Counting the levels of NHe⁸⁺ under −2.88 at R = 5

An electron in ℝ³ has H = −½Δ − 7/r_A − 2/r_B in atomic units, with A and B fixed 5 apart. How many states, not counting spin, lie below E = −2.88?

Intervals for energies are rounded outwards (lower ends down, upper ends up). The percentage comes from the printed numbers.

The united atom, of charge 9, has n < 15/4 there, or 1 + 4 + 9 = 14 states. Separate atoms, each shifted by the other charge over R, have 1 + 4 + 9 = 14 on A under −62/25 and 1 on B under −37/25. The classical phase space holds 11.0. None of this is a proof.

With ξ = (r_A+r_B)/5, η = (r_B−r_A)/5 and axial angular momentum ±m, 2r_Ar_B(H + 2.88) splits into
X = −∂(ξ²−1)∂ + m²/(ξ²−1) + 36(ξ²−1) − 45ξ and Y = −∂(1−η²)∂ + m²/(1−η²) + 36(1−η²) − 25η.
Its positive prefactor keeps the number of negative directions, so each pair of eigenvalues with αᵢ + βⱼ < 0 is one level under −2.88, whose united-atom name has l = j+m and n = i+l+1. On Laguerre and Legendre series X and Y are diagonal plus squares. Dropping all squares gives αᵢ ≥ 12(2i+m+1) − m²/4 − 55.3125 and βⱼ ≥ l(l+1) − 25. Keeping the squares among the first N and L coefficients raises these floors, and setting the other coefficients to zero gives ceilings. That brackets the number of levels at each m:
N | L | m=0 | m=1 | m=2 | m≥3 | states | time
0 | 0 | 0–20 | 0–14 | 0–8 | 0–4 | 0–72 | 1 ms
2 | 3 | 4–17 | 1–8 | 0–4 | 0–1 | 6–43 | 7 ms
3 | 5 | 5–11 | 2–4 | 1 | 0 | 11–21 | 8 ms
4 | 7 | 7–8 | 3 | 1 | 0 | 15–16 | 10 ms
5 | 9 | 7 | 3 | 1 | 0 | 15 | 10 ms

Here are the eigenvalues, each certified to a unit in its last place, and the last β with which each α has a negative sum. All of them grow with m, so the first empty m ends the list.
m = 0: α = −36.1, −15.4, 9.6, 37.9, …; β = −12.0, 12.3, 31.8, 33.3, 43.5, …. −36.1 pairs up to 33.3 (1sσ to 4fσ); −15.4 pairs up to 12.3 (2sσ, 3pσ); 9.6 pairs up to −12.0 (3sσ).
m = 1: α = −26.9, −3.9, 22.9, …; β = 1.2, 23.4, 39.0, …. −26.9 pairs up to 23.4 (2pπ, 3dπ); −3.9 pairs up to 1.2 (3pπ).
m = 2: α = −17.5, 7.6, …; β = 14.4, 34.4, …. −17.5 pairs up to 14.4 (3dδ).
m = 3: α = −7.9, …; β = 27.8, …. No sum is negative.
That makes exactly 7 + 2×(3 + 1) = 15 states.

Compared with the united atom, 4fσ has sunk below −2.88. As 15 > 14, merging the nuclei, which does bound the ground state from below, fails for excited ones. The last level in is 3sσ, in [−3.04, −3.03], and the first out is 5gσ, in [−2.25, −2.24]. Phase space was 27% too low.

At R = 2.5, X's last terms become 9(ξ²−1) − 22.5ξ, and Y's 9(1−η²) − 12.5η.
m = 0: α = −20.1, −10.8, 2.4, 18.5, …; β = −5.5, 6.8, 13.7, 17.9, 25.5, …. −20.1 pairs up to 17.9 (1sσ to 4fσ); −10.8 pairs up to 6.8 (2sσ, 3pσ); 2.4 pairs up to −5.5 (3sσ).
m = 1: α = −16.9, −5.2, 9.7, …; β = 1.6, 12.1, 18.3, …. −16.9 pairs up to 12.1 (2pπ, 3dπ); −5.2 pairs up to 1.6 (3pπ).
m = 2: α = −13.2, 0.4, …; β = 9.1, 18.3, …. −13.2 pairs up to 9.1 (3dδ).
m = 3: α = −9.3, …; β = 17.2, …. No sum is negative.
That makes exactly 7 + 2×(3 + 1) = 15 states.

At R = 10, X's last terms become 144(ξ²−1) − 90ξ, and Y's 144(1−η²) − 50η.
m = 0: α = −68.9, −24.3, 24.4, 76.8, …; β = −24.9, 23.3, 67.2, 70.7, …. −68.9 pairs up to 67.2 (1sσ to 3dσ); −24.3 pairs up to 23.3 (2sσ, 3pσ); 24.4 pairs up to −24.9 (3sσ).
m = 1: α = −47.7, −0.9, 49.7, …; β = 0.2, 46.3, 87.9, …. −47.7 pairs up to 46.3 (2pπ, 3dπ); −0.9 pairs up to 0.2 (3pπ).
m = 2: α = −26.4, 22.4, …; β = 25.3, 69.4, …. −26.4 pairs up to 25.3 (3dδ).
m = 3: α = −4.9, …; β = 50.5, …. No sum is negative.
That makes exactly 6 + 2×(3 + 1) = 14 states. From R = 5, the list loses 4fσ.